Ranking 4 shapes of H₆⁵⁺

Shape I: Sites 1–6 are fixed in the xy plane at (0,0), (0,1), (0,2), (1,0), (1,1) and (2,1), in units of 1.8.
Shape II: Sites 1–6 are fixed in the xy plane at (0,0), (1,0), (2,0), (2,1), (3,1) and (4,1), in units of 1.8.
Shape III: Sites 1–6 are fixed in the xy plane at (0,0), (0,1), (0,2), (1,2), (2,2) and (3,2), in units of 1.8.
Shape IV: Sites 1–6 are fixed in the xy plane at (0,0), (0,1), (1,1), (2,0), (2,1) and (3,1), in units of 1.8.
Each site holds a proton. An electron in ℝ³ has H = −½Δ − Σ Zᵢ/rᵢ in atomic units, Zᵢ being the 6 charges and rᵢ its distances to them. How do I, II, III and IV rank by the ground energy E, and by E + U with the nuclear repulsion U?

Bounds are rounded outwards (lower ones down, upper ones up). Differences and the percentage come from the printed bounds.

First, each one's point group, its repulsion, and the upper bound from an atomic orbital exp(−Zᵢrᵢ) on the best site:
I (Cs): U = 6/1.8 + 4/√6.48 + 2/3.6 + 3/√16.2 is in [6.2055, 6.2056]. Site 5 feels the potential 3/1.8 + 2/2.55 ≈ 2.45, and gives E ≤ −2.80.
II (C₂h): U = 5/1.8 + 2/√6.48 + 2/3.6 + 3/√16.2 + 2/√32.4 + 1/√55.08 is in [5.3504, 5.3505]. Site 3 feels the potential 2/1.8 + 1/2.55 + 1/3.6 + 1/4.02 ≈ 2.03, and gives E ≤ −2.43.
III (Cs): U = 5/1.8 + 1/√6.48 + 3/3.6 + 2/√16.2 + 1/√25.92 + 1/5.4 + 1/√32.4 + 1/√42.12 is in [5.2122, 5.2123]. Site 4 feels the potential 2/1.8 + 1/2.55 + 1/3.6 + 1/4.02 ≈ 2.03, and gives E ≤ −2.43.
IV (Cs): U = 5/1.8 + 3/√6.48 + 3/3.6 + 2/√16.2 + 1/5.4 + 1/√32.4 is in [5.6473, 5.6474]. Site 3 feels the potential 2/1.8 + 2/2.55 + 1/3.6 ≈ 2.17, and gives E ≤ −2.57.

By Lieb's monotonicity theorem, E can't fall if none of the 15 distances shrinks.
E(I) ≤ E(II): sending I's sites 1–6 to II's 3, 2, 1, 4, 5, 6 stretches R₂₅ from 1.8 to 4.02, R₂₆ from 3.6 to 5.69, R₃₅ from 2.55 to 5.69, R₃₆ from 4.02 to 7.42 and R₄₆ from 2.55 to 3.6.
E(I) ≤ E(III): sending I's sites 1–6 to III's 3, 2, 1, 4, 5, 6 stretches R₁₅ from 2.55 to 3.6, R₁₆ from 4.02 to 5.4, R₂₅ from 1.8 to 4.02, R₂₆ from 3.6 to 5.69, R₃₅ from 2.55 to 5.09, R₃₆ from 4.02 to 6.49 and 1 more.

Write E = −k²/2. Relative to −½Δ + k²/2, each k/rᵢ has the eigenvalue 1/n on the nth shell of Sturmians (hydrogen orbitals with exponent k) about its site. Raising these to 1/(N+1) past shell N can only strengthen the attraction, and dropping them only weaken it, so finite matrices enclose E (Birman–Schwinger). The table has these enclosures, and how many of the 6 pairs they order.
N | I | II | III | IV | by E | by E+U | time
2 | [−3.84, −1.95] | [−3.77, −1.67] | [−3.76, −1.59] | [−3.78, −1.72] | 0 | 0 | 0.2 s
4 | [−3.14, −2.85] | [−2.87, −2.33] | [−2.80, −2.24] | [−2.92, −2.48] | 1 | 2 | 0.2 s
6 | [−3.093, −3.048] | [−2.75, −2.61] | [−2.67, −2.51] | [−2.831, −2.744] | 4 | 5 | 0.6 s
8 | [−3.085, −3.066] | [−2.731, −2.693] | [−2.644, −2.599] | [−2.817, −2.788] | 6 | 6 | 2.2 s
10 | [−3.0812, −3.0720] | [−2.725, −2.708] | [−2.638, −2.618] | [−2.812, −2.798] | 6 | 6 | 6.9 s

With the best bounds above, the differences in E are IV − I in [0.260, 0.284], II − IV in [0.073, 0.104] and III − II in [0.070, 0.107]. So I < IV < II < III. The widest enclosure is 4.6% of the least difference between I and III, 0.434. The differences in E + U are II − III in [0.031, 0.069], IV − II in [0.192, 0.224] and I − IV in [0.274, 0.299]. So III < II < IV < I.